Quantum Max Cut on a graph with 9 vertices and 15 edges, with weights

On 9 qubits, hᵢⱼ = (1 − SWAPᵢⱼ)/2 projects on a singlet. Bound the top eigenvalue λ of Σ w hᵢⱼ over the 15 edges:
w = 3 on 1–2, 5–6, 7–9
w = 2 on 1–5, 2–9, 3–4, 3–8, 4–8, 6–7
w = 1 on 1–3, 2–3, 4–5, 4–6, 7–8, 8–9

Bounds are rounded outwards (lower ones down, upper ones up). Percentages come from the printed bounds, and the share of λ that the matching achieves is rounded down.

Any state's score bounds λ from below. A maximum cut, {1,4,6,8,9} | {2,3,5,7}, misses 2–3, 4–6, 4–8, 8–9, and scores 22/2 as a product state. Singlets on the matching 1–2, 3–4, 5–6, 7–9 leave 1/4 on the other edges, and score 11 + 16/4 = 15.

From above, a star of d edges has Σh ≤ (d+1)/2, so the positive parts of 2⟨h⟩ − 1 form a fractional matching. Its dual, yᵢ + yⱼ ≥ w with y = 3 on {9}, 2 on {2,6} and 1 on {1,3,4,5,8} (0 elsewhere), gives λ ≤ (27 + 12)/2 = 19.5.

Squares of Hermitian operators are nonnegative, and expand by h² = h and {hᵢⱼ, hᵢₖ} = (hᵢⱼ + hᵢₖ − hⱼₖ)/2. Images are under the 6 symmetries generated by (1 2)(4 8)(5 9)(6 7) and (1 5)(2 6)(3 4)(7 9).
  (7 − 5h₁₂ − h₁₃ − 4h₁₅)² = 49 − 32.5h₁₂ − 8.5h₁₃ − 28h₁₅ − 2.5h₂₃ − 10h₂₅ − 2h₃₅, weight 4, 6 images
  (8 − 6h₁₂ − h₁₃ − 4h₁₅)² = 64 − 45h₁₂ − 10h₁₃ − 34h₁₅ − 3h₂₃ − 12h₂₅ − 2h₃₅, weight 1, 6 images
  (3 − 2(h₁₂ + h₁₃ + h₂₃))² = 9 − 6(h₁₂ + h₁₃ + h₂₃), weight 15, 3 images
  (3 − 2(h₃₄ + h₃₈ + h₄₈))² = 9 − 6(h₃₄ + h₃₈ + h₄₈), weight 49
The weighted sum is ≥ 0, with constant 6×4×49 + 6×64 + 3×15×9 + 49×9 = 2406. Dropping non-edges, each coefficient of −h should reach 147w:
  1–2, 5–6, 7–9: 2×4×32.5 + 2×45 + 15×6 = 440, short by 1 each
  1–3, 2–3, 4–5, 4–6, 7–8, 8–9: 4×8.5 + 4×2.5 + 10 + 3 + 15×6 = 147
  1–5, 2–9, 6–7: 2×4×28 + 2×34 = 292, short by 2 each
  3–4, 3–8, 4–8: 49×6 = 294
Since h ≤ 1, λ ≤ (2406 + 9)/147 < 16.4286.

Diagonalization certifies 15.62484 ≤ λ ≤ 15.62485. Measured from the lower end, the stars are 25% off and these squares 5.1%. At level k of a hierarchy, a semidefinite program finds the best sum of squares of degree-k polynomials in Paulis or swaps:
  Pauli level 1 (8 moments): λ ≤ 20.6251, 32% off
  swap level 1 (80 moments): λ ≤ 15.7827, 1.0% off
  Pauli level 2 (80 moments): λ ≤ 15.6632, 0.25% off
  swap level 1 plus products of two edges (273 moments, 0.3 s): λ ≤ 15.62489, <0.001% off

Uncertified ⟨h⟩ at swap level 1 (in brackets, one of several top eigenstates, symmetrized), for one edge of each symmetry class: 0.82 (0.88) on 1–2, 0.32 (0.27) on 1–3, 0.59 (0.52) on 1–5, 0.50 (0.50) on 3–4. The relaxation puts 12.117 on the 36 pairs within {1…9}, where a total spin ≥ 1/2 allows (9 − 1)(9 + 3)/8 = 12. That constraint alone gives 15.7634, closing 12% of the gap.

Total spin 9/2 scores 0. For each lower total spin S, the top eigenvalue, and its bound from swap level 1 with ⟨hS²⟩ = S(S+1)⟨h⟩ imposed:
  S = 7/2, irrep [8,1], dimension 9 − 1 = 8: 5.5; bound 5.601
  S = 5/2, irrep [7,2], dimension 36 − 9 = 27: 10.110; bound 10.570
  S = 3/2, irrep [6,3], dimension 84 − 36 = 48: 13.570; bound 14.098
  S = 1/2, irrep [5,4], dimension 126 − 84 = 42: 15.625; bound 15.763
Only S = 1/2 has a bound reaching λ.

By the printed squares alone, the matching achieves 15/16.4286 ≥ 91.3% of λ.